Delsarte–Yudin bounds for 17 pure states on ℂP² with the long-range repulsion −r

N = 17 pure states of a system with 3 levels act as classical particles. Unit vectors x and y have the distance r = √(1 − |⟨x,y⟩|²). The energy E sums −r over all 136 pairs, and E₀ is its minimum.

Bounds are rounded outwards (lower ones down, upper ones up). Gaps come from the printed bounds.

With t = |⟨x,y⟩|², a pair has f(t) = −(1 − t)^(1/2). The zonal polynomials of ℂP² are P₁ = (3t − 1)/2, P₂ = (10t² − 8t + 1)/3, P₃ = (35t³ − 45t² + 15t − 1)/4, P₄ = (126t⁴ − 224t³ + 126t² − 24t + 1)/5, … By the addition theorem, each structure factor S_k = 1 + (2/17) Σ_pairs P_k(t) is a sum of squares. For h = Σ c_k P_k,
E = 144.5 c₀ − 8.5 h(1) + Σ_pairs (f − h) + 8.5 Σ_(k≥1) c_k S_k,
so E₀ ≥ 144.5 c₀ − 8.5 h(1) if h ≤ f and c₁, c₂, … ≥ 0.

Where should h touch f? The uniform moments are ⟨t^j⟩ = 1/3, 1/6, 1/10, … If S₁ to S_m vanished, a particle's 16 partners would have Σ t^j = 17⟨t^j⟩ − 1 = 14/3, 11/6, 7/10, … up to j = m. Rule m, the Gauss or Radau quadrature for these sums, puts w partners at each root t of a polynomial. As f's derivatives are nonnegative, its Hermite interpolant there is an h ≤ f. Each has c_k ≥ 0, and proves E₀ ≥ 8.5 Σ w f. The last column is the rule's own 1 + Σ w P_(m+1)(t), which no real configuration can make negative. All entries are calculated from the unrounded t and w.
m | polynomial | t (w) | f(t) | lower bound | S_(m+1)
1 | 24t − 7 | 7/24 (16) | −0.8416 | −114.462 | −1.6
2 | t(28t − 11) | 0 (4.12), 11/28 (11.88) | −1.000, −0.7792 | −113.7053 | 0.18
At m = 3, 80t² − 28t − 1 has a root outside (0, 1). Rule 2 has S₄ = 2.9, S₅ = −0.12, S₆ = 1.1, S₇ = 0.93, S₈ = 1.6.

For an explicit h of degree 2, round the nodes to 0, 0.4, 0.4 (doubled where h is tangent). Calculated unrounded and shown to 6 decimals, f's divided differences are
order 0: −1, −0.774597, −0.774597
order 1: 0.563508, 0.645497
order 2: 0.204972
h = −1 + 0.563508t + 0.204972t(t − 0.4)
= −1 + 0.481519t + 0.204972t²
= −0.805331 + 0.430331 P₁ + 0.061492 P₂.
Here f − h = t(t − 0.4)² f⁽³⁾(ξ)/6 ≥ 0, h(1) = −0.313508 and E₀ ≥ −113.706.

Rule 2 violates S₅ ≥ 0. Linear programs go further, with h ≤ f proved in interval arithmetic.
degree | k > 2 held at S_k ≈ 0 | nearest shells t (w) with w ≥ 0.01, uncertified | lower bound | next S_k ≤ −0.002 (k ≤ 14) | seconds
5 | 5 | 0.005 (4.23), 0.395 (11.77) | −113.7021 | – | 0.03

The best of 1000 numerical descents has, numerically, 3 kinds of site (9 + 6 + 2). Its pairs lie at t = 0 (×7), 0.00024 (×18), 0.03348 (×9), 0.28350 (×18), 0.30218 (×6), 0.36812 (×6), 0.39432 (×18), 0.39927 (×9), 0.41795 (×36), 0.49994 (×9), where f = −1.000, −0.9999, −0.9831, −0.8465, −0.8354, −0.7949, −0.7783, −0.7751, −0.7629, −0.7071 (at the unrounded t). Its verified energy gives −113.7021 ≤ E₀ ≤ −113.6776. Random positions average −108.800, so the correlation energy (the amount that the upper bound saves) is 4.878. Relative to the correlation energy, the gap is 16% at degree 1, 0.57% at 2 and 0.50% at 5.

Of the remaining gap of 0.0245, Σ (f − h) supplies 78.0% (all shares are uncertified, and from unrounded values). Here the trial's pairs are assigned to the relaxed optimum's nearest shell in t:
r | partners, relaxed | partners, trial | share of gap
0.778 | 11.8 | 12 | 76.2%
0.997 | 4.23 | 4 | 1.8%
The S_k supply 22.0%. Forbidding P_k at degree 5 adds the last column to the relative gap. A 0 means zero within the solvers' tolerance.
k | c_k | relaxed S_k | trial S_k | share of gap | loss
1 | 0.428 | 0 | 9.5×10⁻⁵ | 1.4% | 372%
2 | 0.0600 | 0 | 0.0021 | 4.5% | 15%
3 | 0 | 0.21 | 0.36 | 0% | 0
4 | 0 | 2.8 | 2.5 | 0% | 0
5 | 0.00314 | 0 | 0.15 | 16.1% | 0.066%

No slack term can exceed the gap, so a ground state has every r ≥ 0.5 (by interval bounds on the last f − h; the trial's least is 0.707) and S₁ ≤ 0.0245/(8.5c₁) ≤ 0.0068.